Rydberg blockade on a king's graph with vacancies (14 atoms), at detuning Δ = 2

14 atoms sit on a square grid of spacing 1 (dots are empty):
  1  2  3  4
  5  6  .  7
  .  8  9 10
 11 12 13 14
A radius of 1.6 blockades 29 pairs. No such pair may be doubly excited. In units of half the Rabi frequency, H = −Σ σˣᵢ − Δk on the allowed configurations, where k counts excited atoms and Δ = 2. Bound the lowest energy E₀.

Bounds, including those on Hψ/ψ, ⟨k⟩ and the cliques' levels, are rounded outwards (lower ones down, upper ones up). Widths come from the printed bounds.

Keeping the blockade only inside the cliques {1,2,5,6}, {3,4,7}, {8,11,12}, {9,10,13,14} enlarges the space, which can only lower the energy. Each clique is then a superatom whose drive grows as √size, with lowest level −(2 + √(4 + 4×4))/2 > −3.237 and −(2 + √(4 + 4×3))/2 = −3, so E₀ ≥ −2×3.237 − 2×3 = −12.474.

Off-diagonal elements are ≤ 0, so E₀ ≥ min Hψ/ψ for any ψ > 0 (Barta). The N(k) configurations with k excitations leave at most F(k) atoms free to be excited. Take ψ = 0.81ᵏ. Then Hψ/ψ (last column) is lowest for an excited set that leaves the most free:
k | N | such a set | its free atoms | F | −k/0.81 − 2k − 0.81F ≥
0 | 1 | {} | {1…14} | 14 | −11.34
1 | 14 | {4} | {1,2,5,6,8…14} | 11 | −12.15
2 | 62 | {4,11} | {1,2,5,6,9,10,13,14} | 8 | −12.95
3 | 103 | {1,3,11} | {9,10,13,14} | 4 | −12.95
4 | 55 | {1,3,8,10} | {} | 0 | −12.94
So this ψ gives E₀ ≥ −12.95. From above, ψ = 1.1ᵏ weights the rows by N×1.21ᵏ ≈ 1, 16.9, 90.8, 182, 118. The unrounded weights give ⟨k⟩ ≥ 2.976, so E₀ ≤ −(2 + 2/1.1)⟨k⟩ ≤ −11.36.

Now let ψ be any function of k. Barta gives E₀ ≥ −12.89 if every ratio r(k) = ψ(k+1)/ψ(k) has F(k)r(k) ≤ 12.89 − 2k − k/r(k−1). Rounding each down:
  r(0) = 12.89/14 → 0.92
  r(1) = (12.89 − 2 − 1/0.92)/11 → 0.891
  r(2) = (12.89 − 4 − 2/0.891)/8 → 0.83
  r(3) = (12.89 − 6 − 3/0.83)/4 → 0.818
and finally 12.89 − 8 − 4/0.818 ≈ 0.000024 ≥ 0. This is a tridiagonal eigenproblem with squared off-diagonals (k+1)F(k) = 14, 22, 24, 16. Rayleigh's upper bound replaces F(k) by its mean (k+1)N(k+1)/N(k), giving 14, 2²×62/14 ≈ 17.7, 3²×103/62 ≈ 15.0, 4²×55/103 ≈ 8.54.

Or each excited atom brings its own factor:
atoms | neighbours | factor | true occupation ≈
4 | 4: {3,7} | 1 | 0.48
11 | 11: {8,12} | 1.1 | 0.55
1 | 1: {2,5,6} | 0.81 | 0.29
14 | 14: {9,10,13} | 0.89 | 0.38
2 | 2: {1,3,5,6} | 0.81 | 0.15
3 | 3: {2,4,6,7} | 1 | 0.13
5 | 5: {1,2,6,8} | 0.81 | 0.20
7 | 7: {3,4,9,10} | 1 | 0.15
10 | 10: {7,9,13,14} | 0.89 | 0.18
12 | 12: {8,9,11,13} | 0.9 | 0.17
13 | 13: {8,9,10,12,14} | 0.76 | 0.13
6 | 6: {1,2,3,5,8,9} | 0.81 | 0.09
8 | 8: {5,6,9,11,12,13} | 0.9 | 0.06
9 | 9: {6,7,8,10,12,13,14} | 0.76 | 0.06
Of the 235 configurations, none is worse than the first of these three:
  {12,14} excited, {1…7} free: −4 − 1/0.9 − 1/0.89 − 4×0.81 − 3×1 ≥ −12.475
  {7,12,14} excited, {1,2,5,6} free: −6 − 1/1 − 1/0.9 − 1/0.89 − 4×0.81 ≥ −12.475
  {4,12,14} excited, {1,2,5,6} free: −6 − 1/1 − 1/0.9 − 1/0.89 − 4×0.81 ≥ −12.475
So E₀ ≥ −12.475, against −12.95 with one factor.

Barta's and Rayleigh's bounds, each optimized separately, with parameters counted after symmetry and widths relative to the 3.7263 that driving provably gains below −8:
  ψ(k), from the two tridiagonal eigenvalues (4 parameters): [−12.8871, −11.3879], 40%
  a factor per excited atom (14 parameters): [−12.4586, −11.6622], 21%
  × a function of k (17 parameters): [−12.4338, −11.6654], 21%
  × a factor per free atom (27 parameters, 0.1 s): [−11.9062, −11.7228], 4.9%
  × pair factors at distance 2 in the blockade graph (54 parameters, 0.1 s): [−11.8472, −11.7239], 3.3%
  eigenvector (all 235 configurations): [−11.7264, −11.7263]

Eigenvectors also give E₀ ≥ −10.9908 at Δ = 1.75 and −12.4885 at 2.25. By concavity in Δ, the ground state's ⟨k⟩ lies between 4(11.7263 − 10.9908) = 2.942 and 4(12.4885 − 11.7263) = 3.0488.